Does a stack of six dielectric layers reflect at every angle up to 90°?

An infinite stack of period 1 has thicknesses d = 0.35, 0.05, 0.15, 0.3, 0.05 and 0.1 and permittivities ε = 20, 8, 5, 4, 2 and 4. Let ν be the period over the vacuum wavelength, and λ = (2πν)². Light that has angle θ in vacuum obeys −(p u′)′ = λ w u, with p = 1 and w = ε − sin²θ for TE waves, or p = 1/ε and w = 1 − sin²θ/ε for TM waves. The first gap runs from ν₁ to ν₂. Is any frequency in it for both polarizations and all θ ≤ 90°?

Bounds are rounded outwards (lower ones down, upper ones up). Percentages come from the printed numbers.

As θ grows w falls, so by min–max every edge rises, and only ν₂ at 0° and ν₁ at 90° matter. At 0° the two polarizations have the same bands, so start there with TE. The edges are the two lowest antiperiodic eigenvalues λⱼ = 1/xⱼ, and by Hadamard's theorem the period's transfer matrix has (2 + tr T)/4 = Π(1 − λxⱼ). A layer with r = d/p, m = wd and φ² = λrm multiplies (u, pu′) by [[cos φ, r sin φ/φ], [−λm sin φ/φ, cos φ]]. The running product T is a power series with exact rational coefficients, shown here cut short and rounded:

through layer | r | m | T₁₁ | T₁₂ | T₂₁ | T₂₂
1 | 0.35 | 7 | 1 − 1.225λ + 0.25010λ² | 0.35 − 0.14292λ | −7λ + 2.8583λ² | 1 − 1.225λ + 0.25010λ²
2 | 0.05 | 0.4 | 1 − 1.585λ + 0.40645λ² | 0.4 − 0.20783λ | −7.4λ + 3.4197λ² | 1 − 1.375λ + 0.32000λ²
3 | 0.15 | 0.75 | 1 − 2.7513λ + 1.0299λ² | 0.55 − 0.43940λ | −8.15λ + 5.0387λ² | 1 − 1.7313λ + 0.55938λ²
4 | 0.3 | 1.2 | 1 − 5.3763λ + 3.1888λ² | 0.85 − 1.0758λ | −9.35λ + 9.8792λ² | 1 − 2.5713λ + 1.4433λ²
5 | 0.05 | 0.1 | 1 − 5.8463λ + 3.6966λ² | 0.9 − 1.2065λ | −9.45λ + 10.440λ² | 1 − 2.6588λ + 1.5574λ²
6 | 0.1 | 0.4 | 1 − 6.8113λ + 4.8640λ² | 1 − 1.4910λ | −9.85λ + 12.970λ² | 1 − 3.0388λ + 2.0956λ²

The full, unrounded product has
(2 + tr T)/4 ≈ 1 − 2.4625 λ + 1.739888 λ² − 0.4907686 λ³ + 0.07419040 λ⁴ − 0.006981655 λ⁵ + …

The xⱼ are the Green's operator's eigenvalues, all positive, and Newton's identities give its traces sₙ = Σ xⱼⁿ:
s₁ = Σr Σm/4 = 1×9.85/4 = 2.4625
s₂ ≈ 2.4625 s₁ − 1.739888 × 2 ≈ 2.584130
s₃ ≈ 2.4625 s₂ − 1.739888 s₁ + 0.4907686 × 3 ≈ 3.551252
s₄ ≈ 2.4625 s₃ − 1.739888 s₂ + 0.4907686 s₁ − 0.07419040 × 4 ≈ 5.160617
s₅ ≈ 2.4625 s₄ − 1.739888 s₃ + 0.4907686 s₂ − 0.07419040 s₁ + 0.006981655 × 5 ≈ 7.649663

Since x₁ ≤ s₁, ν₁ ≥ 0.101 (Lyapunov, Krein). The ratio sₙ/sₙ₋₁ bounds x₁ from below, being a weighted mean of the xⱼ. Likewise the roots of (s₃ − xs₂)(s₅ − xs₄) = (s₄ − xs₃)² are Ritz values, and bound x₁ and x₂ from below. From these s₂ to s₅, x² − 1.98957x + 0.737129 ≈ 0, so x₁ ≥ 1.4972 and x₂ ≥ 0.492. Each leaves less of s₅ for the other: x₁⁵ + x₂⁵ ≤ s₅, with x₂ ≤ x₁, gives x₁ ≤ 1.5011 and x₂ ≤ 0.662. The exact traces confirm all four. Without rounding, in terms of ν = 1/(2π√x), and ending at other traces, against a true gap of about 0.083108 (uncertified, from the roots of 2 + tr T):

last trace | ν₁ | ν₂ | share of the gap proved
1 | ≥ 0.101 | ≥ 0.143 | none
2 | [0.125, 0.156] | ≥ 0.149 | none
3 | [0.1288, 0.1358] | ≥ 0.160 | 29.1%
4 | [0.1296, 0.1313] | [0.173, 0.326] | 50.2%
5 | [0.12990, 0.13007] | [0.195, 0.227] | 78.1%
6 | [0.129943, 0.129955] | [0.2085, 0.2153] | 94.5%
7 | [0.1299462, 0.1299470] | [0.2121, 0.2135] | 98.9%
8 | [0.1299464, 0.1299465] | [0.21288, 0.21313] | 99.8%
9 | [0.1299464, 0.1299465] | [0.213023, 0.213068] | 99.96%

For TM at 90°:

through layer | r | m | T₁₁ | T₁₂ | T₂₁ | T₂₂
1 | 7 | 0.3325 | 1 − 1.1638λ + 0.22572λ² | 7 − 2.7154λ | −0.3325λ + 0.12898λ² | 1 − 1.1638λ + 0.22572λ²
2 | 0.4 | 0.04375 | 1 − 1.3055λ + 0.28790λ² | 7.4 − 3.2433λ | −0.37625λ + 0.18293λ² | 1 − 1.4788λ + 0.35561λ²
3 | 0.75 | 0.12 | 1 − 1.6327λ + 0.48841λ² | 8.15 − 4.6966λ | −0.49625λ + 0.35832λ² | 1 − 2.4118λ + 0.82501λ²
4 | 1.2 | 0.225 | 1 − 2.3632λ + 1.1687λ² | 9.35 − 8.7450λ | −0.72125λ + 0.80280λ² | 1 − 4.3805λ + 2.2929λ²
5 | 0.1 | 0.025 | 1 − 2.4366λ + 1.2519λ² | 9.45 − 9.1948λ | −0.74625λ + 0.86279λ² | 1 − 4.6155λ + 2.5171λ²
6 | 0.4 | 0.075 | 1 − 2.7501λ + 1.6351λ² | 9.85 − 11.185λ | −0.82125λ + 1.0571λ² | 1 − 5.3393λ + 3.2795λ²

The full, unrounded product has
(2 + tr T)/4 ≈ 1 − 2.022328 λ + 1.228656 λ² − 0.2978555 λ³ + 0.03870194 λ⁴ − 0.003130586 λ⁵ + …

s₁ = Σr Σm/4 = 9.85×0.82125/4 = 2.022328125
s₂ ≈ 2.022328 s₁ − 1.228656 × 2 ≈ 1.632499
s₃ ≈ 2.022328 s₂ − 1.228656 s₁ + 0.2978555 × 3 ≈ 1.710269
s₄ ≈ 2.022328 s₃ − 1.228656 s₂ + 0.2978555 s₁ − 0.03870194 × 4 ≈ 1.900499
s₅ ≈ 2.022328 s₄ − 1.228656 s₃ + 0.2978555 s₂ − 0.03870194 s₁ + 0.003130586 × 5 ≈ 2.165734

From these s₂ to s₅, x² − 1.60634x + 0.518699 ≈ 0, so x₁ ≥ 1.1586 and x₂ ≥ 0.447. Then x₁ ≤ 1.1653 and x₂ ≤ 0.601. The exact traces confirm all four. Without rounding, in terms of ν = 1/(2π√x), and ending at other traces, against a true gap of about 0.07469:

last trace | ν₁ | ν₂ | share of the gap proved
1 | ≥ 0.111 | ≥ 0.158 | none
2 | [0.140, 0.178] | ≥ 0.167 | none
3 | [0.1455, 0.1555] | ≥ 0.175 | 26.1%
4 | [0.1468, 0.1500] | [0.185, 0.358] | 46.9%
5 | [0.14744, 0.14786] | [0.205, 0.238] | 76.5%
6 | [0.147552, 0.147586] | [0.2181, 0.2246] | 94.4%
7 | [0.1475620, 0.1475645] | [0.2215, 0.2227] | 99.0%
8 | [0.1475627, 0.1475630] | [0.22212, 0.22232] | 99.8%
9 | [0.1475628, 0.1475629] | [0.222229, 0.222261] | 99.97%

So ν₁ at 90° lies in [0.1475628, 0.1475629] for TM, and nine traces likewise put it in [0.13445, 0.13446] for TE, against [0.213023, 0.213068] for ν₂ at 0°. Hence 0.1475629 < ν < 0.213023 is in the gap throughout, which is 79% of the gap proved at 0°.